Casimir inequalities for a spin-½ Heisenberg strip with three sites, two triangles and two pentagons per cell

Each cell n ∈ ℤ has spins aₙ, bₙ and cₙ of length ½ (ħ = 1), and

H = Σₙ [aₙ·bₙ + aₙ·aₙ₊₁ + aₙ·bₙ₊₁ + bₙ·aₙ₊₁ + bₙ·cₙ + cₙ·cₙ₊₁].

Bound the ground-state energy per cell, e, in exact rationals by adding angular momenta.

Bounds and percentage ranges are rounded outwards (lower ends down, upper ends up), but a fraction's decimal after ≈ is rounded to the nearest. The gap and percentages come from the printed bounds.

Averaged over n, let x = ⟨aₙ·bₙ⟩, y = ⟨aₙ·aₙ₊₁⟩, z = ⟨aₙ·bₙ₊₁ + bₙ·aₙ₊₁⟩/2, u = ⟨bₙ·cₙ⟩ and v = ⟨cₙ·cₙ₊₁⟩, so that e = x + y + 2z + u + v. A block here is two groups of spins, with one coupling inside each and one between them. The pairs in a group of total length A add up to [A(A + 1) − Σs(s + 1)]/2, and groups of lengths A ≥ B have a scalar product in [−B(A + 1), AB]. A block's lowest level, averaged over its images under the lattice's symmetries, is a linear inequality on the means, and a linear program combines these.

Single bonds give x ≥ −3/4, y ≥ −3/4, z ≥ −3/4, u ≥ −3/4 and v ≥ −3/4, so e ≥ −3/4 − 3/4 − 3/2 − 3/4 − 3/4 = −9/2 = −4.5.

Blocks of three spins:
- (a₁ + b₁ + a₂)² ≥ 3/4 (spin ½ or more) puts its three pairs' sum at or above (3/4 − 3×3/4)/2, so x + y + z ≥ −3/4 (the last optimum had −9/4).
- b₂·(a₁ + a₃) ≥ −½×(1 + 1), so z ≥ −1/2 (was −3/4).
- c₂·(c₁ + b₂) ≥ −½×(1 + 1), so u + v ≥ −1 (was −3/2).
Then e = (x + y + z) + z + (u + v) ≥ −3/4 − 1/2 − 1 = −9/4 = −2.25. An optimal point is x = 1/4, y = −1/2, z = −1/2, u = −1/2, v = −1/2.

Blocks of four spins:
- b₂·(a₁ + c₂ + a₃) ≥ −½×(3/2 + 1), so 2z + u ≥ −5/4 (was −3/2).
- c₂·(c₁ + b₂ + c₃) ≥ −½×(3/2 + 1), so u + 2v ≥ −5/4 (was −3/2).
Then e = (x + y + z) + (1/2)(2z + u) + (1/2)(u + 2v) ≥ −3/4 − 5/8 − 5/8 = −2. An optimal point is x = −1/4, y = −1/4, z = −1/4, u = −3/4, v = −1/4. Such blocks of five or six gain nothing in x, y, z, u and v alone.

Bring in the uncoupled p = ⟨bₙ·cₙ₊₁ + cₙ·bₙ₊₁⟩/2, q = ⟨bₙ·bₙ₊₁⟩ and r = ⟨cₙ·cₙ₊₂⟩, which must cancel in the end:
- With a₂ + b₂ of length 0 or 1, (a₂ + b₂)·(a₁ + b₁ + a₃ + b₃) + 3 a₂·b₂ is at least 0 − 9/4 = −9/4 or −3 + 3/4 = −9/4, so 3x + 2y + 4z + 2q ≥ −9/4.
- a₂·(a₁ + b₁ + a₃ + b₃) ≥ −½×(2 + 1), so y + z ≥ −3/4.
- With c₁ + b₂ + c₃ of length ½ or 3/2, 3 c₂·(c₁ + b₂ + c₃) + c₁·b₂ + c₁·c₃ + b₂·c₃ is at least −9/4 − 3/4 = −3 or −15/4 + 3/4 = −3, so 3u + 6v + 2p + r ≥ −3.
- With b₁ + c₁ of length 0 or 1, −2 b₂·(b₁ + c₁) + b₁·c₁ is at least 0 − 3/4 = −3/4 or −1 + 1/4 = −3/4, so u − 2p − 2q ≥ −3/4.
- c₁·c₃ ≤ ½×½, so r ≤ 1/4.
Then e = (1/2)(x + y + z) + (1/6)(3x + 2y + 4z + 2q) + (1/6)(y + z) + (1/3)(2z + u) + (1/6)(3u + 6v + 2p + r) + (1/6)(u − 2p − 2q) − (1/6)r ≥ −3/8 − 3/8 − 1/8 − 5/12 − 1/2 − 1/8 − 1/24 = −47/24 ≈ −1.9583. An optimal point is x = 0, y = −5/12, z = −1/3, u = −7/12, v = −7/24, p = 1/8, q = −1/24, r = 1/4.

All two-group blocks of up to six among nine consecutive spins (ordered a₁, b₁, c₁, a₂, …), with 18 unknowns, give e ≥ −1.8038 from 16 inequalities, a separate certificate that is not printed. The uncoupled p, q and r were picked with hindsight, by trying subsets of the means in this program's certificate.

From above, take products of blocks in which two groups at full length are coupled to their least total spin. The projection theorem gives the moments, and a bond between blocks has their product. Periods of 1, 2 and 3 cells were searched.
- Single spins, repeated every two cells: point a₁, b₁, c₂ up and c₁, a₂, b₂ down. Then x = 1/4, y = −1/4, z = −1/4, u = −1/4 and v = −1/4, so e ≤ −1.
- Pairs, repeated every two cells: couple a₁ with a₂ to a singlet, so that ⟨a₁·a₂⟩ = −3/4; likewise b₁ with c₁; likewise b₂ with c₂. Then x = 0, y = (−3/4 + 0)/2 = −3/8, z = 0, u = −3/4 and v = 0, so e ≤ −9/8 = −1.125.
- Up to four spins, repeated every two cells: couple a₁ + a₂ (spin 1) with b₁ + b₂ (spin 1) to a singlet, so that, for example, ⟨a₁·b₁⟩ = −1/2; couple c₁ with c₂ to a singlet, so that ⟨c₁·c₂⟩ = −3/4. Then x = −1/2, y = (1/4 + 0)/2 = 1/8, z = (−2×1/2 + 2×0)/4 = −1/4, u = 0 and v = (−3/4 + 0)/2 = −3/8, so e ≤ −5/4 = −1.25.

Numerically, weighted clusters of 13 spins certify e ≥ −1.671 (1 s for the best cluster tried), and a matrix-product state of bond dimension 32 certifies e ≤ −1.584 (1 s). The gap between the rational bounds −1.8038 (from all two-group blocks) and −5/4 is 0.554, about 35% of |e| ≈ 1.584. By the numerical bounds, the rational lower bound's own error is 23 to 40% of that gap.

The matrix-product state has x = 0.150, y = −0.272, z = −0.365, u = −0.389, v = −0.344, p = 0.155, q = −0.094 and r = 0.163 (uncertified). Its excess over −47/24 is the sum of each inequality's slack times its multiplier:

inequality | slack | multiplier | product
x + y + z ≥ −3/4 | 0.263 | 1/2 | 0.132
3x + 2y + 4z + 2q ≥ −9/4 | 0.508 | 1/6 | 0.085
y + z ≥ −3/4 | 0.113 | 1/6 | 0.019
2z + u ≥ −5/4 | 0.131 | 1/3 | 0.044
3u + 6v + 2p + r ≥ −3 | 0.242 | 1/6 | 0.040
u − 2p − 2q ≥ −3/4 | 0.239 | 1/6 | 0.040
r ≤ 1/4 | 0.087 | 1/6 | 0.015

These products, from the rounded means, add up to 0.375.

With coupling J on the v bonds, e = x + y + 2z + u + Jv. Keep to coupled pairs. Other blocks then matter too:
- c₂·(c₁ + c₃) ≥ −½×(1 + 1), so v ≥ −1/2.

J | optimal x, y, z, u, v | e ≥
0 to 1 | 0, −1/2, −1/4, −3/4, −1/4 | −7/4 − (1/4)J
1 to 4 | 0, −1/4, −1/2, −1/4, −1/2 | −3/2 − (1/2)J